Quantum energy of scalar vibrations on a three-dimensional net with coordination 4, 6 and 8 at T = 1/4

The infinite net has sites A, B and C in each cell (r₁,r₂,r₃). The bonds are A–B, A–B(1,0,0), A–B(1,1,0), A–B(1,0,−1), A–C, A–C(0,0,−1), B–B(0,0,1), B–C, B–C(0,0,−1) and their translates, where a bare letter means cell 0. Each site has one displacement u, with mass 1 and a pinning energy (1/2)u². Bonds have energy ½κ(u − u′)², with κ = 1 on every bond. With ħ and Boltzmann's constant 1, bound W, the excess of the quantum over the classical mean energy per mode.

Bounds are rounded outwards (lower ones down, upper ones up), and the gaps between them come from the printed numbers.

W is the mean of g = T(y coth y − 1), y = 2√x, over the eigenvalues x = ω² of D, the matrix of force constants. As a sum of 2Tx/(x + ν²) over Matsubara frequencies ν, g(x) has derivatives of alternating sign. The absolute entries of D map the site weights (2, 3, 1) to (28, 43, 15), at most 15 times as much, so x ≤ 15, and pinning gives x ≥ 1.

Summing the squares in a row of Dᵏ gives the diagonal of D²ᵏ.
At A, D²: 7² + 6×1² = 55; D⁴: 55² + 16² + 2×15² + 14² + 2×11² + 5×2² + 18×1² = 4207; D⁶: 467² + 206² + 2×183² + 166² + 2×100² + 2×40² + 38² + 2×36² + 4×22² + 6×21² + 6×19² + 2×18² + 2×4² + 21×2² + 32×1² = 389839.
At B, D²: 9² + 8×1² = 89; D⁴: 89² + 3×16² + 2×15² + 14² + 2×12² + 3×2² + 22×1² = 9657; D⁶: 917² + 2×212² + 206² + 2×183² + 166² + 2×121² + 2×40² + 38² + 8×23² + 4×21² + 4×20² + 2×19² + 4×18² + 8×3² + 17×2² + 30×1² = 1111457.
At C, D²: 5² + 4×1² = 29; D⁴: 29² + 2×12² + 2×11² + 4×2² + 10×1² = 1397; D⁶: 191² + 2×121² + 2×100² + 2×38² + 2×32² + 4×19² + 6×18² + 2×4² + 4×3² + 8×2² + 36×1² = 94223.

For k = 0, 1, …, the moments mₖ = ⟨xᵏ⟩ begin 1, 7, 173/3, 525, 5087, 51317, 1595519/3, 16847257/3. The means of (15 − x)xᵏ begin 8, 142/3, 340, 2788, 24988, 713746/3. Those of (x − 1)xᵏ begin 6, 152/3, 1402/3, 4562, 46230, 1441568/3, and with both factors 118/3, 878/3, 2448, 22200.

A Gauss, Radau or Lobatto rule replaces the spectrum by a few weighted nodes with the same moments up to order K, fixing none, one or both ends of x's range as nodes. The others are the roots of a polynomial that is orthogonal under the weight which vanishes at those ends. The rule integrates a Hermite interpolant of g, whose remainder has one sign, so rules with a node at 1 give lower bounds and the others upper bounds.
K = 1: Lobatto gives (4/7) g(1) + (3/7) g(15) ≈ 0.1535 + 0.7228, so W ≥ 0.876.
   Gauss gives g(7), so W ≤ 1.073.
K = 2: Radau gives (13/67) g(1) + (54/67) g(76/9) ≈ 0.0521 + 0.9696, so W ≥ 1.021.
   Radau gives (96/109) g(71/12) + (13/109) g(15) ≈ 0.8511 + 0.2011, so W ≤ 1.053.
K = 3: Lobatto gives 0.1352 g(1) + 0.8079 g(439/59) + (533/9366) g(15) ≈ 0.0363 + 0.8999 + 0.0960, so W ≥ 1.0322.
   Gauss, from the roots of 3x² − 42x + 121, gives 0.5000 g((21 − √78)/3) + 0.5000 g((21 + √78)/3) ≈ 0.3788 + 0.6634, so W ≤ 1.0422.
K = 4: Radau, from the roots of 533x² − 8311x + 28667, gives 0.05871 g(1) + 0.54575 g(5.1507) + 0.395539 g(10.4422) ≈ 0.01577 + 0.48300 + 0.54020, so W ≥ 1.0389.
   Radau, from the roots of 1079x² − 13974x + 36822, gives 0.42409 g(3.6816) + 0.55839 g(9.2692) + 0.017522 g(15) ≈ 0.3012 + 0.7104 + 0.0296, so W ≤ 1.0412.
K = 5: Lobatto, from the roots of 23927x² − 352692x + 1135116, gives 0.04624 g(1) + 0.49811 g(4.7475) + 0.4485 g(9.993) + 0.007144 g(15) ≈ 0.01242 + 0.41831 + 0.59677 + 0.01205, so W ≥ 1.03955.
   Gauss, from the roots of 3679x³ − 74529x² + 444012x − 741720, gives 0.2350 g(2.818) + 0.46103 g(6.5996) + 0.303974 g(10.8403) ≈ 0.13898 + 0.47697 + 0.42442, so W ≤ 1.04037.
K = 6: Radau, from the roots of 184279x³ − 4019858x² + 26711455x − 52574591, gives 0.02221 g(1) + 0.30552 g(3.5825) + 0.40198 g(7.2557) + 0.270288 g(10.9758) ≈ 0.00597 + 0.21305 + 0.44092 + 0.38016, so W ≥ 1.04010.
   Radau, from the roots of 783030x³ − 15282103x² + 86984778x − 138056514, gives 0.2051233 g(2.663123) + 0.45498 g(6.2346) + 0.33811730 g(10.618935) + 0.0017784 g(15) ≈ 0.116581 + 0.454331 + 0.466380 + 0.002999, so W ≤ 1.04030.

Gaps are relative to the last row's midpoint, W ≈ 1.04, and K = 9 is skipped.
K | W ≥ | W ≤ | gap/W
6 | 1.04010 | 1.04030 | 0.019%
7 | 1.040150 | 1.040222 | 0.0069%
8 | 1.040186 | 1.040211 | 0.0024%
10 | 1.0401977 | 1.0402001 | 0.00023%
11 | 1.04019817 | 1.04019901 | 8.1×10⁻⁵%
These rules and 16 exact moments took 0.09 s. The Wigner–Kirkwood series begins 7/3 − 692/135 + 160/9 − 325568/4725 ≈ −53.92, with growing terms. Over a range of T, K = 8 gives:
T | W ≥ | W ≤
1 | 0.517245 | 0.517246
1/2 | 0.812438 | 0.812440
1/4 | 1.040186 | 1.040211
1/8 | 1.164545 | 1.164618
1/16 | 1.227041 | 1.227117

The derivatives of √x and ln x alternate too, so the K = 11 rules put the zero-point energy per mode at 1.2895798 ≤ ⟨ω⟩/2 ≤ 1.2895866. Applied to T ln(2 sinh y), which includes the classical T ln(ω/T), they give the whole free energy per mode, 1.2894770 ≤ f ≤ 1.2894870.